A Schur complement for the Bose–Hubbard model on a graph of seven sites and 16 bonds

The bonds ⟨ij⟩ are 1–2, 1–3, 1–4, 1–5, 1–6, 2–5, 2–6, 2–7, 3–5, 3–6, 3–7, 4–5, 4–6, 4–7, 5–7, 6–7. N bosons have H = −Σ t(bᵢ†bⱼ + bⱼ†bᵢ) + Σ U nᵢ(nᵢ − 1)/2. Enclose the lowest eigenvalue E₀ for
  (a) N = 2; t = 1; U = 8
  (b) N = 2; t = 1; U = 2
  (c) N = 2; t = 1; U = 20

Bounds, including intermediate ones, are rounded outwards (lower ones down, upper ones up). Percentages come from the rounded numbers as printed.

(a) Use the symmetric wavefunction ψ of the N positions, labelled by the sites' occupations. A hop from a site with n bosons then carries a factor n. No off-diagonal element is positive, so by Perron–Frobenius some ground state is nonnegative and has every symmetry. Up to the site permutations (1 5 7 6), (1 7), (2 3) and (2 4), the amplitudes (with their weights) are ψ₁ on 2000000 (4), ψ₂ on 1100000 (24), ψ₃ on 1000100 (8), ψ₄ on 1000001 (4), ψ₅ on 0200000 (3), ψ₆ on 0110000 (6). The weight w counts the configurations that share an amplitude, times N!/Π nᵢ!. H is symmetric for the squared norm Σ wψ², and ⟨H⟩ = Σ wψ(Hψ)/Σ wψ². On the amplitudes, H acts as
  (Hψ)₁ = 8ψ₁ − 6ψ₂ − 4ψ₃
  (Hψ)₂ = −ψ₁ − 2ψ₂ − 2ψ₃ − ψ₄ − ψ₅ − 2ψ₆
  (Hψ)₃ = −2ψ₁ − 6ψ₂ − 2ψ₄
  (Hψ)₄ = −6ψ₂ − 4ψ₃
  (Hψ)₅ = −8ψ₂ + 8ψ₅
  (Hψ)₆ = −8ψ₂

Single out ψ₂, which has the lowest diagonal entry. Call its index a, and write Hₐₖ for the coefficient of ψₖ in (Hψ)ₐ. The block Q of the other amplitudes has no positive off-diagonal element. So for any positive vector u, it exceeds the diagonal matrix of the ratios dₖ = (Qu)ₖ/uₖ by a sum of squares. Eliminating those amplitudes then proves H ≥ E, if E is below every dₖ and Σₖ HₐₖHₖₐ/(dₖ − E) ≤ Hₐₐ − E. With u = (1, …, 1) the ratios are 4, −4, −4, 8, 0, and E = −8.67 passes:
  6/(4 + 8.67) + 12/(−4 + 8.67) + 6/(−4 + 8.67) + 8/(8 + 8.67) + 16/(0 + 8.67) ≤ 6.6533 ≤ −2 + 8.67 = 6.67.

With u = (5, 9, 10, 4, 8) the ratios are 4/5, −10/3, −18/5, 8, 0, and E = −8.53 passes:
  6/(4/5 + 8.53) + 12/(−10/3 + 8.53) + 6/(−18/5 + 8.53) + 8/(8 + 8.53) + 16/(0 + 8.53) ≤ 6.5290 ≤ −2 + 8.53 = 6.53.

For an upper bound, ψ = (5, 8, 9, 10, 4, 7) has Hψ = (−44, −67, −78, −84, −32, −64) and ⟨H⟩ = (−880 − 12864 − 5616 − 3360 − 384 − 2688)/(100 + 1536 + 648 + 400 + 48 + 294) ≤ −8.5234. Second-order perturbation theory, Hₐₐ − Σₖ HₐₖHₖₐ/(Hₖₖ − Hₐₐ), gives −2 − 3/5 − 6 − 3 − 4/5 − 8 = −20.4, provably too low.

Hence −8.53 ≤ E₀ ≤ −8.5234, a gap of 0.077% of the trial energy's depth below the best unsymmetrized configuration (at 0). Numerically (uncertified) E₀ ≈ −8.52888, so the upper bound has 83% of the slack.

(b) Now
  (Hψ)₁ = 2ψ₁ − 6ψ₂ − 4ψ₃
  (Hψ)₂ = −ψ₁ − 2ψ₂ − 2ψ₃ − ψ₄ − ψ₅ − 2ψ₆
  (Hψ)₃ = −2ψ₁ − 6ψ₂ − 2ψ₄
  (Hψ)₄ = −6ψ₂ − 4ψ₃
  (Hψ)₅ = −8ψ₂ + 2ψ₅
  (Hψ)₆ = −8ψ₂

Single out ψ₂. With u = (1, …, 1) the ratios are −2, −4, −4, 2, 0, and E = −8.99 passes:
  6/(−2 + 8.99) + 12/(−4 + 8.99) + 6/(−4 + 8.99) + 8/(2 + 8.99) + 16/(0 + 8.99) ≤ 6.9733 ≤ −2 + 8.99 = 6.99.

With u = (10, 12, 12, 8, 9) the ratios are −14/5, −11/3, −4, 2, 0, and E = −8.97 passes:
  6/(−14/5 + 8.97) + 12/(−11/3 + 8.97) + 6/(−4 + 8.97) + 8/(2 + 8.97) + 16/(0 + 8.97) ≤ 6.9555 ≤ −2 + 8.97 = 6.97.

For an upper bound, ψ = (6, 6, 7, 7, 4, 5) has Hψ = (−52, −53, −62, −64, −40, −48) and ⟨H⟩ = (−1248 − 7632 − 3472 − 1792 − 480 − 1440)/(144 + 864 + 392 + 196 + 48 + 150) = −8032/897 ≤ −8.9542. Second-order perturbation theory gives −2 − 3/2 − 6 − 3 − 2 − 8 = −22.5, provably too low.

Hence −8.97 ≤ E₀ ≤ −8.9542, a gap of 0.18% of the trial energy's depth below the best unsymmetrized configuration (at 0). Numerically E₀ ≈ −8.9621, so the lower bound has 50% of the slack.

(c) Now
  (Hψ)₁ = 20ψ₁ − 6ψ₂ − 4ψ₃
  (Hψ)₂ = −ψ₁ − 2ψ₂ − 2ψ₃ − ψ₄ − ψ₅ − 2ψ₆
  (Hψ)₃ = −2ψ₁ − 6ψ₂ − 2ψ₄
  (Hψ)₄ = −6ψ₂ − 4ψ₃
  (Hψ)₅ = −8ψ₂ + 20ψ₅
  (Hψ)₆ = −8ψ₂

Single out ψ₂. With u = (1, …, 1) the ratios are 16, −4, −4, 20, 0, and E = −8.46 passes:
  6/(16 + 8.46) + 12/(−4 + 8.46) + 6/(−4 + 8.46) + 8/(20 + 8.46) + 16/(0 + 8.46) ≤ 6.4536 ≤ −2 + 8.46 = 6.46.

With u = (3, 8, 9, 2, 7) the ratios are 28/3, −3, −32/9, 20, 0, and E = −8.19 passes:
  6/(28/3 + 8.19) + 12/(−3 + 8.19) + 6/(−32/9 + 8.19) + 8/(20 + 8.19) + 16/(0 + 8.19) ≤ 6.1866 ≤ −2 + 8.19 = 6.19.

For an upper bound, ψ = (3, 7, 8, 9, 2, 7) has Hψ = (−14, −58, −66, −74, −16, −56) and ⟨H⟩ = (−168 − 9744 − 4224 − 2664 − 96 − 2352)/(36 + 1176 + 512 + 324 + 12 + 294) = −9624/1177 ≤ −8.1767. Second-order perturbation theory gives −2 − 3/11 − 6 − 3 − 4/11 − 8 ≈ −19.636, provably too low.

Hence −8.19 ≤ E₀ ≤ −8.1767, a gap of 0.16% of the trial energy's depth below the best unsymmetrized configuration (at 0). Numerically E₀ ≈ −8.1840, so the upper bound has 55% of the slack.